A band-filling lower bound for the Hubbard model on the kagome lattice at n = 1

Spin-½ electrons move on an infinite two-dimensional lattice with sites A, B and C in each cell. Each cell's bonds, with the far end's cell offset in brackets, are A–B, A–C, B–C, B–A(1,0), C–A(0,1), B–C(1,−1). Each site has four bonds.

  H = −Σ_bonds t T_ij + Σ_sites U d_i,

with T_ij = Σ_σ (c†_iσ c_jσ + h.c.), n_i = n_i↑ + n_i↓ and d_i = n_i↑ n_i↓. Here t = 1 and U = 3. There is n = 1 electron per site, and e is the ground-state energy per site. How well does Pauli's principle for the Hubbard operators bound e?

Bounds are rounded outwards (lower ones down, upper ones up). Gaps and percentages come from the printed numbers.

All sites are equivalent, so a ground state averaged over lattice symmetries and spin rotations has ⟨n_iσ⟩ = 1/2. Split c_σ into ξ_σ = c_σ(1 − n_−σ) and η_σ = c_σ n_−σ. Their mean anticommutators are 1/2 and 1/2, with no cross term. On a site Σ_σ η†η = 2d and ξ†η = 0, so for any μ and λ, H − μN is a quadratic form in (ξ, η). Each level ε of the hopping matrix gives it the block [[ε − μ, ε − λ], [ε − λ, ε − μ + 1.5]]. Since 0 ≤ A†A ≤ {A, A†} for any sum A of these operators, the matching block of occupations lies between 0 and diag(1/2, 1/2). Its least energy f is the sum of the negative eigenvalues of that diagonal matrix times the form's block. They solve E² − τE + D = 0, with τ the product's trace and D its determinant. With both spins,
  e ≥ μ + 2 avg f(ε),
where avg is the mean over the levels.

At wave vector k the levels solve ε³ − (6 + 2 cos k₁ + 2 cos k₂ + 2 cos(k₁ − k₂))ε + 4 + 4 cos k₁ + 4 cos k₂ + 4 cos(k₁ − k₂) = 0. Let w sum the products of t over the walks of j steps from A to each site. By j:
    1: 1 on B(−1,0), C(0,−1), B, C. Σw² = 4.
    2: 4 on A; 1 on A(−1,0), B(−1,0), C(−1,0), B(−1,1), A(0,−1), B(0,−1), C(0,−1), B, C, A(0,1), C(1,−1), A(1,0). Σw² = 28.
    3: 7 on 4 sites; 4 on A; 2 on 10 sites; 1 on 12 sites. Σw² = 264.
    4: 28 on A; 15 on 4 sites; 12 on 4 sites; 11 on 4 sites; 6 on A(−1,1), A(1,−1); 4 on 8 sites; 3 on 4 sites; 2 on A(−1,−1), A(1,1); 1 on 16 sites. Σw² = 3004.
    5: 66 on 4 sites; 60 on A; 36 on 4 sites; 34 on 4 sites; 32 on A(−1,1), A(1,−1); 20 on 8 sites; 17 on 4 sites; 8 on A(−1,−1), A(1,1); 6 on 4 sites; 5 on 8 sites; 4 on 4 sites; 2 on 10 sites; 1 on 12 sites. Σw² = 37824.
    6: 264 on A; 196 on 4 sites; 152 on 4 sites; 139 on 4 sites; 112 on A(−1,1), A(1,−1); 79 on 8 sites; 63 on 4 sites; 44 on A(−1,−1), A(1,1); 32 on 4 sites; 29 on 8 sites; 24 on 4 sites; 12 on A(−2,2), A(2,−2); 11 on 8 sites; 7 on 8 sites; 5 on 4 sites; 3 on 4 sites; 2 on 8 sites; 1 on 16 sites. Σw² = 502784.
The moment M_j = avg ε^j is (−1)^j w at the start, and M_2j = Σw². These and longer walks give M_1 = 0, M_2 = 4, M_3 = −4, M_4 = 28, M_5 = −60, M_6 = 264, M_7 = −784 and M_8 = 3004.

A site's |t| add up to 4, so x = ε/4 lies in [−1, 1], and any polynomial p(x) ≤ f there gives a bound. It suffices that p ≤ 0, p ≤ τ and p² − τp + D ≥ 0, which exact root isolation confirms. The mean of x^j is M_j/4^j, shown rounded where it is long.
  μ = 0.7, λ = 0: τ = ε + 0.05, D = 0.025ε − 0.14, p = −1.873x² + 2x − 0.575, and 0.7 + 2(−0.575 − 1.873 × 0.25) gives e ≥ −1.3865.
  μ = 1.4, λ = 0.8: τ = ε − 0.65, D = 0.075ε − 0.195, p = −0.603x⁴ − 1.706x³ − 1.772x² + 3.154x − 0.932, and 1.4 + 2(−0.932 − 1.772 × 0.25 − 1.706 × (−0.0625) − 0.603 × 0.10938) gives e ≥ −1.2687.
  μ = 1.3, λ = 0.5: τ = ε − 0.55, D = −0.025ε − 0.1275, p = −0.577x⁶ + 0.906x⁵ + 1.71x⁴ − 1.389x³ − 2.705x² + 2.769x − 0.781, and 1.3 + 2(−0.781 − 2.705 × 0.25 − 1.389 × (−0.0625) + 1.71 × 0.10938 + 0.906 × (−15/256) − 0.577 × 33/512) gives e ≥ −1.2474.
For the last, with each entry rounded from its exact value:
ε | τ | D | roots | f | p
−4 | −4.550 | −0.028 | −4.556, 0.006 | −4.556 | −4.639
−3 | −3.550 | −0.053 | −3.565, 0.015 | −3.565 | −3.570
−2 | −2.550 | −0.078 | −2.580, 0.030 | −2.580 | −2.599
−1 | −1.550 | −0.103 | −1.614, 0.064 | −1.614 | −1.615
0 | −0.550 | −0.128 | −0.726, 0.176 | −0.726 | −0.781
1 | 0.450 | −0.153 | −0.226, 0.676 | −0.226 | −0.272
2 | 1.450 | −0.178 | −0.114, 1.564 | −0.114 | −0.120
3 | 2.450 | −0.203 | −0.080, 2.530 | −0.080 | −0.158
4 | 3.450 | −0.228 | −0.065, 3.515 | −0.065 | −0.067

Upper bounds come from trial states. Uncorrelated sites, filled at random so as to minimize just the on-site terms, have energy 0. A Hartree–Fock state with no appreciable local spins and about equal densities on all sites gives e ≤ −0.9786. Separate strips holding 8/9 of the bonds, in matrix-product states of bond dimension 120, give e ≤ −0.9492. A gap is the distance from a lower bound to −0.9786, relative to the energy 0.9786 gained over the uncorrelated sites.

Higher degrees use longer walks:
highest degree allowed | μ | λ | lower bound | gap | seconds
2 | 0.7 | 0 | −1.3865 | 42% | 0.2
4 | 1.4 | 0.8 | −1.2687 | 30% | 0.2
6 | 1.3 | 0.5 | −1.2474 | 27% | 0.3
8 | 1.22 | 0.44 | −1.2079 | 23% | 0.3
12 | 1.23 | 0.45 | −1.2046 | 23% | 0.6
16 | 1.2 | 0.44 | −1.2032 | 23% | 0.6
24 | 1.2 | 0.45 | −1.2030 | 23% | 1

Bounding the two parts of H separately gives −1.7350 for the free band (at degree 24) and 0 for the on-site term, a gap of 77%. The table's last row closes 70% of that. With λ = μ, so that no multiple of ξ†η = 0 is added to H − μ Σ c†c, degree 24 gives −1.4436 in place of −1.2030.

Anderson's bound instead spreads one cell of H − μN over equivalent terms of an operator h on the sites A01 B01 C01 A02 C10 A11, numbered from 1, and takes its lowest level over all particle numbers. Sites are named by position, so B10 is site B of cell (1,0). The best weights, at μ = 2.28, round to
  h = −1.27 T_12 − 0.63 T_13 − 1.33 T_23 − 2.24(T_25 + T_26)/2 − 0.12 T_34 − 0.41 T_56 + 1.12 d_1 + 4.65 d_2 + 1.39 d_3 + 0.07 d_4 + 1.77(d_5 + d_6)/2 − 0.98 n_1 − 3.18 n_2 − 1.16 n_3 − 1.52(n_5 + n_6)/2.
With 0, 1, 2, … electrons the lowest levels are about 0.00, −4.91, −8.48, −9.75, −10.83, −10.890, −10.901, −10.893, −10.72, −10.27, −9.58, −7.83, −4.68. The proved minimum gives e ≥ [−10.9007 + 2.28 × 3]/3 ≥ −1.3536. A separate certificate, not shown, has less rounded coefficients, and its own minimum over all particle numbers gives −1.3529.
Below, n varies, and new upper bounds are from mean-field states.
n | separate parts | degree 24 | cluster | upper bound
1/4 | −0.8466 | −0.8325 | −0.9687 | −0.7960
1/2 | −1.4377 | −1.3544 | −1.5318 | −1.2425
3/4 | −1.7614 | −1.4824 | −1.6198 | −1.3335
1 | −1.7350 | −1.2030 | −1.3529 | −0.9786
The cluster never beats the degree-24 bound here.

Result: −1.2030 ≤ e ≤ −0.9786, a gap of 23%. The lower bound comes from band filling at degree 24, by a separate certificate that is not shown.